Stark shift of singlet FSnCl at 50 kV/cm

Treat singlet FSnCl as a rigid rotor with principal axes a, b and c, ignoring nuclear spin. Its calculated dipole (B3LYP/def2-TZVPPD) is 1.68 D along the a axis and 3.28 D along the b axis. With no angular momentum about the field, a state is a function of the field's direction n = (x, y, z) in the frame (a, b, c). In GHz, with its rounded rotational constants, a coupling of 0.5034 per D·kV/cm and L = −i n×∇ on the unit sphere,

H = 8.86 L_x² + 2.95 L_y² + 2.21 L_z² − 42.3x − 82.6y.

Bound its lowest eigenvalue E, and how well 50 kV/cm orients the dipole. All claims are about this model, not about experiment.

Bounds, including derived ones and any figure marked "at least", are rounded outwards (lower ones down, upper ones up), and the field term's minimum is rounded down. Gaps and percentages come from the printed bounds.

The field term alone gives E ≥ −92.8012. To use the kinetic energy, take Barta's bound E ≥ min Hψ/ψ with ψ = exp(k·n). The linear part of this local energy is (5.16k_x − 42.3)x + (11.07k_y − 82.6)y, when k_z = 0, and the rest is −8.86(n×k)_x² − 2.95(n×k)_y² − 2.21(n×k)_z². Cancelling the linear part, with k ≈ (8.2, 7.46, 0), proves E ≥ −692, worse than before. The better choice k = (1.3, 2, 0) has

Hψ/ψ ≈ −35.592x − 60.46y − 8.84x² + 11.492xy − 3.735y² − 40.426z².

Add 40.43(x² + y² + z² − 1), which is zero, and complete the squares:

31.59(x + 0.1819y − 0.5633)² + 35.65(y − 0.7572)² + 0.0045z² − 70.894.

Done in exact fractions, this gives E ≥ −70.90.

From above, k = (1.7, 2.7, 0) has |⟨n⟩| = coth 2|k| − 1/(2|k|) = 0.843296, with |k| = 3.19061, and energy (0.843296/3.19061)(2.58·1.7² + 5.535·2.7² − 42.3·1.7 − 82.6·2.7). Hence E ≤ −65.31.

For a convergent ladder, keep the spherical harmonics up to J, and within the rest replace the field term by its minimum, about −92.8012. That lowers H and leaves only shell J + 1 coupled; higher shells lie above 2.21(J + 2)(J + 3) − 92.8012. At J = 0 the coupled levels solve E = −42.3²/[3(−87.64 − E)] − 82.6²/[3(−81.73 − E)], the rest of shell 1 lies at −80.99, and the bound is the least of all these.

J | lower | Ritz (upper) | gap/|E| | time
0 | −110 | 0 | 167% | 4 ms
1 | −97 | −48 | 74% | 4 ms
2 | −83 | −62 | 32% | 5 ms
3 | −69.7 | −65.2 | 6.8% | 6 ms
4 | −66.17 | −65.88 | 0.44% | 8 ms
5 | −65.987 | −65.969 | 0.027% | 8 ms
6 | −65.97767 | −65.97685 | 0.0012% | 10 ms
7 | −65.977319 | −65.977289 | 4.5×10⁻⁵% | 10 ms
8 | −65.977308 | −65.977307 | 1.5×10⁻⁶% | 20 ms

So the exponentials miss E by 7.5% from below and 1.0% from above, and the ladder passes them at J = 3 and J = 4. Second-order perturbation theory, −(42.3²/5.16 + 82.6²/11.07)/3 = −321, is too low by at least 250. Harmonic libration about the field, with quanta 20.25 and 37.64, gives half their sum less 92.8012, or −63.86, too high by at least 2.1. Taken alone, the dipole along a gives [−28.859, −28.858] and the dipole along b gives [−56.026, −56.025]; their sum is too low by at least 18.

E is concave in the field, and its slope against the relative field is −√(42.3² + 82.6²)⟨cos⟩, for the angle between dipole and field. At 49.5 and 50.5 kV/cm it is at least −65.19515 and −66.76021, against at most −65.9773 midway. So (−65.19515 + 65.9773)/0.01 ≤ √(42.3² + 82.6²)⟨cos⟩ ≤ (−65.9773 + 66.76021)/0.01, and for singlet FSnCl ⟨cos⟩ lies in [0.84282, 0.84365]. The last Ritz state has ⟨n⟩ = (0.441, 0.721, 0), uncertified, for a dipole along (0.456, 0.89, 0). The next eigenvalue of this H, 5.16 above E without a field, lies in [−45.61554, −45.61551] by the last row's matrices, which is 20.3617 to 20.3618 above it.

Gaps and ratios use the printed bounds unless stated. Intermediate decimals and uncertified values are each rounded from full precision. The comparisons with E use the table's best bounds, which are tighter than the worked exponentials'.